The hyperfine ground state of a copper complex with 7 nuclei

A spin 1/2, S₁, has H = Σ A S₁·I (model values, MHz) with 2 × ³⁵Cl (I = 3/2, A = 4), 2 × ¹H (I = 1/2, A = 3), 2 × ¹⁴N (I = 1, A = 1) and 1 × ⁶³Cu (I = 3/2, A = −5). Bound the lowest energy E₀.

Bounds are rounded outwards (lower ones down, upper ones up), term by term in the sums for δ. Errors come from the printed bounds.

E₀ is at least the sum of the minima of H's parts, and for spins a ≤ b a dot product lies between −a(b+1) and ab. Nucleus by nucleus, E₀ ≥ −2×4×(1/2)×(3/2 + 1) − 2×3×(1/2)×(1/2 + 1) − 2×1×(1/2)×(1 + 1) − 5×(1/2)×(3/2) = −20.25.

Call the groups' total spins S₂ to S₅. A star of bonds has no sign problem, so by Perron–Frobenius the ground state has each at its largest size, K = 2×3/2 = 3 for S₂, 2×1/2 = 1 for S₃, 2×1 = 2 for S₄ and 3/2 for S₅. Lieb–Mattis gives its total spin, S = |3 + 1 + 2 − 3/2 − 1/2| = 4. The collinear state gives E₀ ≤ −(1/2)×(4×3 + 3×1 + 1×2 + 5×3/2) = −12.25, and group by group E₀ ≥ −4×(1/2)×(3 + 1) − 3×(1/2)×(1 + 1) − 1×(1/2)×(2 + 1) − 5×(1/2)×(3/2) = −16.25.

Slice the couplings into nested layers, each with one coupling to a sum of spins S(…):
  S₁·S₂ ≥ −1×(1/2)×(3 + 1) = −2
  2 S₁·S(2,3) ≥ −2×(1/2)×(4 + 1) = −5
  S₁·S(2,3,4) ≥ −1×(1/2)×(6 + 1) = −3.5
  −5 S₁·S₅ ≥ −5×(1/2)×(3/2) = −3.75
So E₀ ≥ −14.25.

The negative couplings give at least −3.75, and the positive ones can be treated better. For spin 1/2 and A > 0 the ground state has every group up and the central spin down, mixed with single flip-flops. Its energy is −ΣAK/2 − δ, where the secular equation reads δ = Σ A²K/(2ΣAK + 2δ − A). Here 2ΣAK = 34 and A²K = 4²×3 = 48, 3²×1 = 9, 1²×2 = 2. The right side falls with δ, so upper and lower bounds alternate, starting from half the largest A:
  δ ≤ 2 gives δ ≥ 48/34 + 9/35 + 2/37 ≥ 1.411 + 0.257 + 0.054 = 1.722
  δ ≥ 1.722 gives δ ≤ 48/33.444 + 9/34.444 + 2/36.444 ≤ 1.436 + 0.262 + 0.055 = 1.753
  δ ≤ 1.753 gives δ ≥ 48/33.506 + 9/34.506 + 2/36.506 ≥ 1.4325 + 0.2608 + 0.0547 = 1.748
  δ ≥ 1.748 gives δ ≤ 48/33.496 + 9/34.496 + 2/36.496 ≤ 1.4331 + 0.2609 + 0.0549 = 1.7489
So E₀ ≥ −3.75 − (34/4 + 1.7489) = −13.9989.

From above, couple spins of sizes a and b to c (a ⊗ b → c), step by step. In a coupled state Sᵢ acts as gᵢS(X) (projection theorem), with g = 1 at first. Joining X to Y adds the energy G times the product S(X)·S(Y), where G = Σ A gᵢgⱼ over the bonds between them:
  Align S(1,5) to 2: g = 1/4 for spin 1/2 and 3/4 for spin 3/2, inner bonds −5×0.75 = −3.75.
  Align S(2,3) to 4: g = 1/4 for spin 1 and 3/4 for spin 3.
  S(1,5) with S(2,3), 2 ⊗ 4 → 2: product (6 − 6 − 20)/2 = −10, G = 4×(1/4)×(3/4) + 3×(1/4)×(1/4) = 0.9375, energy −9.375; g scales by (6 − 10)/6 = −2/3 and 5/3.
  S(1,2,3,5) with S₄, 2 ⊗ 2 → 4: product (20 − 6 − 6)/2 = 4, G = 1×(−1/6) = −1/6, energy −2/3.
So E₀ ≤ −3.75 − 9.375 − 2/3 = −331/24, with S = 4.

Diagonalizing 49 states certifies −13.962 ≤ E₀ ≤ −13.961 MHz. Measured from the upper end, and relative to the 1.711 that it gains below the collinear state, the errors are 368% for nuclei, 134% for groups, 17% for layers, 2.2% for δ and 9.9% for the coupled state. At total Sᶻ = 4, ⟨Sᶻ⟩ ≈ −0.379 for S₁, 2.661 for S₂, 0.916 for S₃, 1.962 for S₄ and −1.160 for S₅.